Weighted clusters for the spin-1/2 J–Q model on the maple-leaf lattice with the diameters of its hexagons, J = (1, 1, 1, 1), Q = 5

Spins 1/2 sit on the infinite maple-leaf lattice with the diameters of its hexagons. Its 2D cell has six sites (A1 to A6), and A4(1,1) is A4 shifted by (1,1) cells. Each cell's 18 bonds form four symmetry classes:
class 1, J₁ = 1: A1–A3, A1–A6, A2–A4, A2–A5, A3–A6, A4–A5 (making triangles)
class 2, J₂ = 1: A1–A2, A3–A4(1,1), A5–A6(0,−1) (making dimers)
class 3, J₃ = 1: A1–A4(1,1), A1–A5, A2–A3(−1,−1), A2–A6, A3–A5(0,1), A4–A6(0,−1) (making hexagons)
class 4, J₄ = 1: A1–A2(1,0), A3–A4(1,2), A5–A6(1,0) (diameters, making dimers)
H = Σ J Sᵢ·Sⱼ − Q Σ R counts each bond once, with Q = 5 and ħ = 1. Each cell has a term R on the rings A1–A2(1,0)–A3(0,−1)–A5, A1–A2(1,0)–A6(1,0)–A4(1,1), A1–A4(1,1)–A3(0,−1)–A5, A1–A4(1,1)–A6(1,0)–A5, A2–A3(−1,−1)–A4(0,1)–A6 and A2–A3(−1,−1)–A5(−1,0)–A6. On a ring 1–2–3–4, R = Π₁₂Π₃₄ + Π₁₄Π₂₃, with the singlet projector Πᵢⱼ = 1/4 − Sᵢ·Sⱼ. Bound the ground-state energy per site, e.

Bounds are rounded outwards (lower ones down, upper ones up). Gaps and percentages come from the printed numbers.

Let c₁, c₂, c₃, c₄ be the means of ⟨S·S⟩ over each class and r that of ⟨R⟩ over the rings. Then e = c₁ + 0.5 c₂ + c₃ + 0.5 c₄ − 5r. One bond has S·S = −3/4, 1/4 at total spin 0, 1, with levels −0.75, 0.25. R lies between 0 and 3/2. Term by term, e ≥ −3 × 0.75 − 7.5 = −9.7500.

Any state bounds e from above. These repeat a unit along the given cell vectors, perhaps with commuting or disjoint gates on top, so that interval arithmetic can evaluate them on the infinite lattice.
optimized unit | repeated by | e ≤
18 unentangled spins | (1,2) (1,−1) | −2.9395
one 12-site cluster | (1,2) (1,0) | −5.9272
one 12-site cluster joined by three 4-site gates | (1,2) (1,0) | −5.9279

For Anderson's cluster bound, spread one cell's total couplings, 6 for c₁, 3 for c₂, 6 for c₃, 3 for c₄ and −30 for r, over the matching terms in a cluster, to make an operator W. Averaged over its symmetry copies, ⟨W⟩ = 6e in the ground state, so e ≥ λ/6 for its lowest eigenvalue λ. The weights can be tuned, and other terms added with weights that cancel over equivalent places, since neither changes that average. These are five of 46 clusters tried with tuned weights, each the best trade-off of bound and simplicity in its size range, except V, picked as a weaker contrast:
I, a square with three of its eleven neighbours: A1, A5, A3(0,−1), A2(1,0), A6(0,−1), A6(1,0), A2
II, a square with four of its twelve neighbours: A1, A5, A6(1,0), A2(1,0), A3(0,−1), A4(1,1), A3, A4(1,0)
III, a square with six of its twelve neighbours: A1, A5, A6(1,0), A2(1,0), A3(0,−1), A4(1,1), A3, A4(1,0), A2, A1(1,0)
IV, a square with eight of its eleven neighbours: A1, A5, A3(0,−1), A2(1,0), A6(1,0), A4(1,1), A6(0,−1), A4(1,0), A1(0,−1), A2, A3, A6
V, a class-1 triangle with six of its nine neighbours and three further sites: A1, A3, A6, A2, A5(0,1), A4(1,1), A5, A4(0,1), A2(1,1), A1(0,1), A6(1,0), A3(−1,−1)

The table has certified lower bounds on e, with the number of free weights in brackets. The gap is from a row's best bound to the best trial state's energy, relative to 5.3029, that state's depth below the infinite-temperature energy −0.625.
cluster | sites | bonds by class | equal weights | tuned weights | added pair terms | added four-site terms | gap | seconds
I | 7 | 2+2+4+2 | −6.2591 | −5.9407 (7) | −5.9395 (12) | −5.9383 (30) | 0.20% | 0.1
II | 8 | 2+2+6+3 | −5.9477 | −5.9383 (6) | −5.9375 (8) | −5.9369 (26) | 0.17% | 0.2
III | 10 | 4+4+6+3 | −5.9380 | −5.9359 (8) | −5.9350 (15) | −5.9347 (120) | 0.13% | 1
IV | 12 | 8+4+8+3 | −6.0632 | −5.9325 (24) | −5.9319 (50) | not run | 0.075% | 4
V | 12 | 6+3+9+3 | −8.2546 | −8.2532 (3) | −8.2531 (6) | −8.2531 (24) | 44% | 0.6
On IV, tuned weights close 97% of the gap from −6.0632 and added pair terms 0.44%. The 10 sites of III beat the 12 of V by 2.3184.

Number the sites of I from 1 to 7. Each row's terms share its weight evenly.
for | terms | equal weight | mean in a ground state of that W | tuned weight
c₁ | 2–7 | 3 | 0.161 | 5.8
c₁ | 3–5 | 3 | −0.030 | 0.2
c₂ | 1–7 | 1.5 | −0.520 | 2.8
c₂ | 2–5 | 1.5 | 0.020 | 0.2
c₃ | 1–2 | 1.5 | −0.308 | 29.6
c₃ | 2–3 | 1.5 | −0.513 | 9.5
c₃ | 3–4 | 1.5 | −0.485 | −24
c₃ | 4–6 | 1.5 | −0.358 | −9.1
c₄ | 1–4 | 1.5 | −0.327 | −8.1
c₄ | 2–6 | 1.5 | −0.341 | 11.1
r | 1–4–3–2 | −15 | 1.087 | −13.1
r | 4–3–2–6 | −15 | 1.159 | −16.9
Equal weights let r be 1.087 on 1–4–3–2 but 1.159 on the equivalent 4–3–2–6. Tuning gives these two terms the weights −13 and −17, and both means become 1.063 in a mixture of the tuned W's lowest states. For total Sᶻ = 1/2, 3/2, 5/2, 7/2, W's lowest levels are −35.6504, −35.6387, −33.7671, 4.5000. With these rounded weights, interval Cholesky factorization proves W ≥ −35.6504, so e ≥ −5.9418. The table's −5.9407 comes from a separate certificate, with the weights tuned to seven decimals.

The best lower bound is the table's entry for IV with added pair terms, whose certificate isn't printed. So −5.9319 ≤ e ≤ −5.9279, which is 2.9884 to 2.9924 below the unentangled state's −2.9395. Diagonalizing 18 sites with periods (1,2) (1,−1) gives an uncertified −5.9304.
uncertified mean | optimum of cluster IV | best trial state | difference × coefficient in e
c₁ | −0.0131 | −0.0033 | 0.0098
c₂ | 0.0059 | 0.0021 | −0.0019
c₃ | −0.4648 | −0.4651 | −0.0003
c₄ | −0.2646 | −0.2645 | 0.0001
r | 1.0649 | 1.0657 | −0.0040
The last column adds up to 0.0037, which differs from cluster IV's gap of 0.0040 owing to rounding.

Retuning cluster IV, without added terms, at other values of Q gives these bounds, beside some of its uncertified means:
Q | e ≥ | r
2 | −2.7442 | 1.06
3 | −3.8048 | 1.06
4 | −4.8683 | 1.06
6 | −6.9975 | 1.07
7 | −8.0630 | 1.07
9 | −10.1945 | 1.07
Used as a trial state at another Q, the original ground state has energy e + (−r)(Q − 5), which can't be below that row's bound. Since e ≤ −5.9279, Q = 9 gives r ≤ (−10.1945 + 5.9279)/(−4) ≤ 1.067 and Q = 3 gives r ≥ (−3.8048 + 5.9279)/2 ≥ 1.061.